The best shape of cluster for the ionic Hubbard model on the Lieb lattice at n = 5/9

Spin-½ electrons move on an infinite two-dimensional lattice with sites A, B and C in each cell. Each cell's bonds, with the far end's cell offset in brackets, are A–B, A–C, B–A(1,0), C–A(0,1). Coordination numbers are 4 for A, and 2 for B and C.

  H = −Σ_bonds t T_ij + Σ_sites [U d_i + ε n_i],

with T_ij = Σ_σ (c†_iσ c_jσ + h.c.), n_i = n_i↑ + n_i↓ and d_i = n_i↑ n_i↓. Here t = 1 and U = 4; ε = 2 on A; ε = −2 on B and C. There are n = 5/9 electrons per site, or 5/3 per cell, and e is the ground-state energy per site.

Which of these clusters of six sites gives the highest lower bound on e? Sites are named by position, so B10 is site B of cell (1,0).
  (a) A01 B01 A10 C10 A11 B11
  (b) A00 B00 C00 A01 B01 A10
  (c) A01 B01 C01 C10 A11 C11
  (d) A01 B01 C10 A11 B11 C11

Bounds are rounded outwards (lower ones down, upper ones up). Gaps come from the printed numbers.

Averaging a ground state over the lattice's symmetries keeps its energy and gives equivalent terms equal means. The equivalent sites are B ~ C. So if a cluster operator h has the same total coefficient, for each type of term, as one cell of H − μ Σ n_i, then 3e − (5/3)μ = ⟨h⟩, which is at least the lowest level λ of h over all sectors of particle number and Sᶻ. Each bound has its own best μ, and a cluster's means refer to a mixture of the lowest states of h with the right density. A cell has four bonds, so with the sites numbered as listed, equal weights are:
cluster | bonds | shape | weight of a bond | of a site (A, B)
(a) | 12 25 34 45 56 | tree | 4/5 | 1/3, 2/3
(b) | 12 13 26 34 45 | path | 4/5 | 1/3, 2/3
(c) | 12 13 25 45 56 | tree | 4/5 | 1/2, 1/2
(d) | 12 24 34 45 46 | tree | 4/5 | 1/2, 1/2

Upper bounds come from trial states. Uncorrelated sites, filled at random so as to minimize just the on-site terms, have energy −10/9. A Hartree–Fock state (local spins up to 0.36, hardly any net spin) gives e ≤ −1.4202. Separate strips holding 11/12 of the bonds, in matrix-product states of bond dimension 120, give e ≤ −1.4355. A gap is the distance from a lower bound to −1.4355, relative to the energy −10/9 + 1.4355 ≈ 0.3244 gained over the uncorrelated sites.

Each bound is at its best μ. N lists the particle numbers in one optimal mixture, with uncertified probabilities.
cluster | equal weights | optimized weights | gap | N | seconds
(a) | −1.7240 | −1.6074 | 53% | 2 (0.11), 3 (0.88), 4 (0.01) | 0.6
(b) | −1.7299 | −1.6786 | 75% | 2 (0.09), 3 (0.91) | 0.7
(c) | −1.6582 | −1.6195 | 57% | 3 (0.67), 4 (0.33) | 0.5
(d) | −1.6449 | −1.5259 | 28% | 2 (0.21), 3 (0.24), 4 (0.55) | 0.6

Cluster (d) is best either way. Reweighting helps (d) most, by 0.1190.

The weights of (b), at μ = −2.26, round to
  h = −0.92 T_12 − 1.17 T_13 − 0.19 T_26 − 1.06 T_34 − 0.66 T_45 + 2.33 d_1 + 1.82 d_4 − 0.15 d_6 + 2.06 d_2 + 5.04 d_3 + 0.9 d_5 + 2.23 n_1 + 1.86 n_4 + 0.17 n_6 + 0.16 n_2 + 0.17 n_3 + 0.19 n_5.
With 0, 1, 2, … electrons the lowest levels are about 0.00, −0.90, −1.265, −1.269, −1.22, −1.03, −0.40, 0.89, 2.75, 5.93, 9.77, 15.12, 21.56. The proved minimum gives e ≥ [−1.2693 − 2.26 × 5/3]/3 ≥ −1.6787. A separate certificate, not shown, has less rounded coefficients, and its own minimum over all particle numbers gives −1.6786.

The weights of (a), at μ = −1.87, round to
  h = −0.57(T_12 + T_34)/2 − 2.57(T_25 + T_45)/2 − 0.86 T_56 − 0.53(d_1 + d_3)/2 + 4.53 d_5 + 6.33(d_2 + d_4)/2 + 1.67 d_6 + 0.47(n_1 + n_3)/2 + 3.4 n_5 − 0.12(n_2 + n_4)/2 − 0.14 n_6.
The levels are about 0.00, −1.04, −1.703, −1.707, −1.706, −1.62, −1.56, −1.18, 0.06, 1.98, 4.86, 10.59, 19.22. The proved minimum gives e ≥ [−1.7067 − 1.87 × 5/3]/3 ≥ −1.6078. A separate certificate with less rounded coefficients gives −1.6074.

For (d), at μ = −1.75, h is the sum over rows of the coefficient times the average of the operators.
operators | equal share | mean at equal shares (uncertified) | optimized coefficient, rounded
T_ij, total −4:
  T_12 | 1/5 | 0.60 | −0.12
  T_24 | 1/5 | 0.57 | −1.08
  T_34, T_45, T_46 | 3/5 | 0.78 | −2.8
d_i on A, total 4:
  d_1 | 1/2 | 0.0003 | −0.13
  d_4 | 1/2 | 0.03 | 4.13
d_i on B and C, total 8:
  d_2 | 1/4 | 0.03 | 2.33
  d_3, d_5, d_6 | 3/4 | 0.01 | 5.67
n_i on A, total 3.75:
  n_1 | 1/2 | 0.10 | 0.11
  n_4 | 1/2 | 0.40 | 3.64
n_i on B and C, total −0.5:
  n_2 | 1/4 | 0.88 | −0.09
  n_3, n_5, n_6 | 3/4 | 0.65 | −0.41
The levels are about 0.00, −0.95, −1.657, −1.661, −1.663, −1.633, −1.53, −0.58, 1.10, 2.78, 4.79, 10.14, 18.50. The proved minimum gives e ≥ [−1.6634 − 1.75 × 5/3]/3 ≥ −1.5267. A separate certificate with less rounded coefficients gives −1.5259. Equal weights let ⟨n_4⟩ exceed ⟨n_1⟩ by 0.30, and the optimum brings both to about 0.25.

The gap 0.0904 of (d) splits among the terms of H by the difference of their uncertified means:
term | coefficient per site | mean in the bound | in the best trial state | part of the gap
T_ij | −4/3 | 0.6055 | 0.4613 | 0.1923
d_i on A | 4/3 | 0.0096 | 0.0060 | −0.0048
d_i on B and C | 8/3 | 0.0158 | 0.0097 | −0.0163
n_i on A | 2/3 | 0.2532 | 0.1927 | −0.0403
n_i on B and C | −4/3 | 0.7067 | 0.7370 | −0.0404
These approximate parts add up to 0.0905.

Two shapes can share H, each adding its own λ. Pairing (d) with (a), (b) or (c) gains nothing at this precision.

Result: −1.5259 ≤ e ≤ −1.4355, a gap of 28%. The lower bound comes from the separate certificate for cluster (d). The best mean-field energy found, −1.4202, is too high by 0.0153 to 0.1057.

With U tripled, the optimized bounds become (a) −1.5565, (b) −1.6238, (c) −1.5631 and (d) −1.4764, so the lead is unchanged.